Three different atoms in a one-dimensional trap

Atoms A, B and C of masses 2, 3 and 4 move on a continuous line, each in a harmonic trap with ħ = ω = 1. Pairs repel by gδ(x − x′), with g(AB) = 1, g(AC) = 0.5 and g(BC) = 3. E is the second level of odd parity of the internal motion, without the centre of mass's ½.

Bounds are rounded outwards (lower ones down, upper ones up). Gaps come from the printed numbers.

In mass-scaled coordinates this is a plane oscillator, where a pair of reduced mass μ makes a δ line of strength γ = g√μ: 1√(6/5) = 1.0954 for AB, 0.5√(4/3) = 0.57735 for AC and 3√(12/7) = 3.9279 for BC. Each ordering fills a wedge of angle φ, with cos²φ = (6/5) × (4/3)/2² = 2/5 (50.768°) for BAC, cos²φ = (6/5) × (12/7)/3² = 8/35 (61.439°) for ABC and cos²φ = (4/3) × (12/7)/4² = 1/7 (67.792°) for ACB. Free levels are 2, 2, 4, 4, 4, 4, 6, 6, …, and hard cores on all three pairs give 1 + 180°/61.439° in ABC, so 2 ≤ E ≤ 3.930.

In the free states with (1, 0) and (0, 1) quanta along and across AB, √π V = 1.0954 × [[1, 0], [0, 0]] + 0.57735 × [[2/5, 0.4899], [0.4899, 3/5]] + 3.9279 × [[8/35, −0.4199], [−0.4199, 27/35]] ≈ [[2.224, −1.366], [−1.366, 3.377]], with eigenvalues 1.318 and 4.283, so first order estimates 2 + 4.283/√π = 4.416, beyond even the hard-core value.

Weinstein weakens each line by letting it act on only n Hermite modes. With G their free resolvent, each negative eigenvalue of 1/γ + G(ε) is a level lifted above ε. Take ε = 2.99 and the mode x exp(−x²/2), which leaves 1.49 for the motion across. On one line G = Γ(−0.495)/2Γ(0.005) = −0.0088903. Between lines whose directions differ by θ, √π G = Σⱼ C(2j, j) 4⁻ʲ cos²ʲ⁻¹θ (cos²θ − 2j sin²θ)/(2j + 2 − ε):
AB and AC, θ = 50.768°: √(2/5) × [−1/0.99 − (2/5)/1.01 − (3/10)/3.01 − (4/25)/5.01 − (77/1000)/7.01 + …], so the whole series gives G = −0.5548326
AB and BC, θ = 61.439°: √(8/35) × [−1/0.99 − (23/35)/1.01 − (12/49)/3.01 − (88/1225)/5.01 − 0.0194/7.01 + …], so G = −0.4747080
AC and BC, θ = 180° − 67.792°: −√(1/7) × [−1/0.99 − (11/14)/1.01 − (69/392)/3.01 − (25/784)/5.01 − 0.00535/7.01 + …], so G = 0.3953010.
On AB, AC and BC, 1/γ + G = [[0.9128709 − 0.0088903, −0.5548326, −0.4747080], [−0.5548326, 1.7320508 − 0.0088903, 0.3953010], [−0.4747080, 0.3953010, 0.2545875 − 0.0088903]], with eigenvalues −0.0093, 0.709 and 2.17. Of two free levels under 2.99, one can stay, so E ≥ 2.99. At 3.04, [[0.948, −0.546, −0.471], [−0.546, 1.767, 0.394], [−0.471, 0.394, 0.290]] lifts zero of two, too few.

Rayleigh–Ritz with polynomials in each wedge's polar coordinates gives upper bounds. Gaps are relative to the shift from 2, about 1.03.
n | trial functions | lower | upper | gap | time
1 | 6 | 2.99 | 3.32 | 32% | 80 ms
2 | 18 | 3.0245 | 3.0298 | 0.51% | 0.12 s
4 | 60 | 3.02653 | 3.02681 | 0.027% | 0.15 s
8 | 126 | 3.026764 | 3.026803 | 0.0038% | 0.21 s
16 | 270 | 3.0267967 | 3.0268027 | 0.00058% | 0.40 s
32 | 432 | 3.02680167 | 3.02680266 | 9.6×10⁻⁵% | 0.95 s
So 3.02680167 ≤ E ≤ 3.02680266. Eight modes give 2.851 without AB (whose trial ⟨V⟩ is 0.204), 3.019 without AC (whose trial ⟨V⟩ is 0.009) and 2.604 without BC (whose trial ⟨V⟩ is 0.242).

The same methods enclose the other low levels of this symmetry.
level | free | bounds (lower at n = 8) | all cores hard
lowest | 2 | [2.561015, 2.561028] | 1 + 180°/67.792° ≈ 3.655 in ACB
third | 4 | [4.031376, 4.031378] | 1 + 180°/50.768° ≈ 4.546 in BAC
fourth | 4 | [4.499819, 4.499854] | 3 + 180°/67.792° ≈ 5.655 in ACB
fifth | 4 | [4.94576, 4.94590] | 3 + 180°/61.439° ≈ 5.930 in ABC
sixth | 4 | [5.101984, 5.101986] | 1 + 360°/67.792° ≈ 6.310 in ACB

Scaling all couplings:
g(AB), g(AC), g(BC) | lower at n = 16 | upper
0.1, 0.05, 0.3 | 2.2134860 | 2.2134861
0.5, 0.25, 1.5 | 2.7181834 | 2.7181857
2, 1, 6 | 3.334657 | 3.334668
10, 5, 30 | 3.8079044 | 3.8079143